Delsarte–Yudin bounds for 68 particles on the sphere S² with the Hertzian repulsion max(0, 1 − r/1.1)^(5/2)

N = 68 classical particles lie on the unit sphere in ℝ³, and r is the chord between two. The energy E sums max(0, 1 − r/1.1)^(5/2) over all 2278 pairs, and E₀ is its minimum. Particles may coincide.

Bounds are rounded outwards (lower ones down, upper ones up). Gaps and the slack on the trial come from the printed bounds.

Write max(0, 1 − r/1.1)^(5/2) as f(t), with t = x·y = 1 − r²/2. The zonal polynomials of S² are P₁ = t, P₂ = (3t² − 1)/2, P₃ = (5t³ − 3t)/2, P₄ = (35t⁴ − 30t² + 3)/8, P₅ = (63t⁵ − 70t³ + 15t)/8, … By the addition theorem, each structure factor S_k = 1 + (1/34) Σ_pairs P_k(t) is a sum of squares. For h = Σ c_k P_k,
E = 2312 c₀ − 34 h(1) + Σ_pairs (f − h) + 34 Σ_(k≥1) c_k S_k,
so E₀ ≥ 2312 c₀ − 34 h(1) if h ≤ f and c₁, c₂, … ≥ 0. Numerically f = 0.0384 + 0.104 P₁ + 0.139 P₂ + 0.141 P₃ + 0.117 P₄ + 0.0844 P₅ + 0.0560 P₆ + 0.0381 P₇ + 0.0294 P₈ + … No coefficient with 1 ≤ k ≤ 20 is below −10⁻⁵.

Linear programs find h, and interval arithmetic proves h ≤ f. The dual optimum (uncertified) gives a particle w partners at each contact point t, and its first negative S_k shows the least degree worth trying next. Up to degree 2 nothing beats h = 0 noticeably.
degree | t (w) with w ≥ 0.01 | f(t) | lower bound | next S_k ≤ −0.002 (k ≤ 30) | seconds
3 | −0.584 (33.5), 0.553 (33.5) | 0, 0.007 | 8.4 | S₄ = −24 | 0.03
4 | −1 (7.4), −0.302 (34.3), 0.663 (25.3) | 0, 0, 0.032 | 27.8 | S₅ = −26 | 0.05
5 | −0.779 (18.6), −0.018 (29.7), 0.745 (18.7) | 0, 0, 0.073 | 46.5 | S₆ = −20 | 0.09
7 | −0.869 (11.1), −0.384 (20.4), 0.185 (14.2), 0.458 (10.6), 0.839 (10.7) | 0, 0, 0, 0.001, 0.163 | 59.93 | S₈ = −13 | 0.05
9 | −0.909 (7.8), −0.55 (15.9), −0.025 (18.9), 0.501 (16), 0.867 (8.5) | 0, 0, 0, 0.003, 0.206 | 60.76 | S₁₀ = −13 | 0.09
12 | −1 (1.2), …, 0.18 (12.9), 0.508 (8.9), 0.715 (6.3), 0.898 (5.5) | 0, …, 0, 0.003, 0.055, 0.267 | 62.199 | S₁₃ = −2.1 | 0.1
30 | −0.999 (1), …, 0.488 (6), 0.631 (5.6), 0.774 (3.5), 0.901 (5) | 0, …, 0.002, 0.022, 0.094, 0.274 | 62.2877 | – | 0.1

The best of 300 descents has, numerically, the point group Th and 4 kinds of site (24 + 24 + 12 + 8), with t from −1 to 0.918. Its S_k start 0, 0, 0, 0.00019, 0, 0.0014, 0, 0.00097. Its verified energy gives 62.2877 ≤ E₀ ≤ 62.3705. Random positions average 87.50, so the correlation energy (the amount that the upper bound saves) is 25.13. Relative to the correlation energy, the gap is 215% at degree 3, 138% at 4, 63% at 5, 9.7% at 7, 6.4% at 9, 0.68% at 12 and 0.33% at 30.

A short certificate is exactly
h = 0.03478 + 0.0938 P₁ + 0.1246 P₂ + 0.1225 P₃ + 0.0957 P₄ + 0.0607 P₅ + 0.0308 P₆ + 0.0127 P₇ + 0.0043 P₈ + 0.0014 P₉,
with h ≤ f proved on 32 subintervals. It has h(1) = 0.58128 against f(1) = 1, so E₀ ≥ 60.64. Its slack on the trial is 1.73. From unrounded values, the S_k supply 0.1% of that. The table shares out the rest, assigning the trial's pairs to the nearest local minimum of f − h.
t | P₁, P₂, P₃, P₄, P₅, P₆, P₇, P₈, P₉ | f | h | pairs | share of slack
−0.902 | −0.902, 0.72, −0.482, 0.22, 0.028, −0.23, 0.361, −0.409, 0.377 | 0 | −0.00004 | 280 | 2.8%
−0.565 | −0.565, −0.021, 0.397, −0.376, 0.065, 0.246, −0.314, 0.118, 0.154 | 0 | −0.00001 | 468 | 2.1%
−0.021 | −0.021, −0.499, 0.031, 0.373, −0.039, −0.31, 0.046, 0.269, −0.051 | 0 | −0.00008 | 708 | 14.0%
0.5 | 0.5, −0.125, −0.438, −0.289, 0.09, 0.323, 0.223, −0.074, −0.268 | 0.00249 | 0.00240 | 528 | 37.3%
0.868 | 0.868, 0.63, 0.333, 0.033, −0.215, −0.369, −0.411, −0.346, −0.202 | 0.20731 | 0.20728 | 294 | 43.7%

The same h gives E₀ ≥ 0.01739N² − 0.29064N for every N.
N | lower | upper
66 | 56.56 | 58.10
67 | 58.59 | 60.22
68 | 60.64 | 62.3705
69 | 62.73 | 64.58
70 | 64.86 | 66.81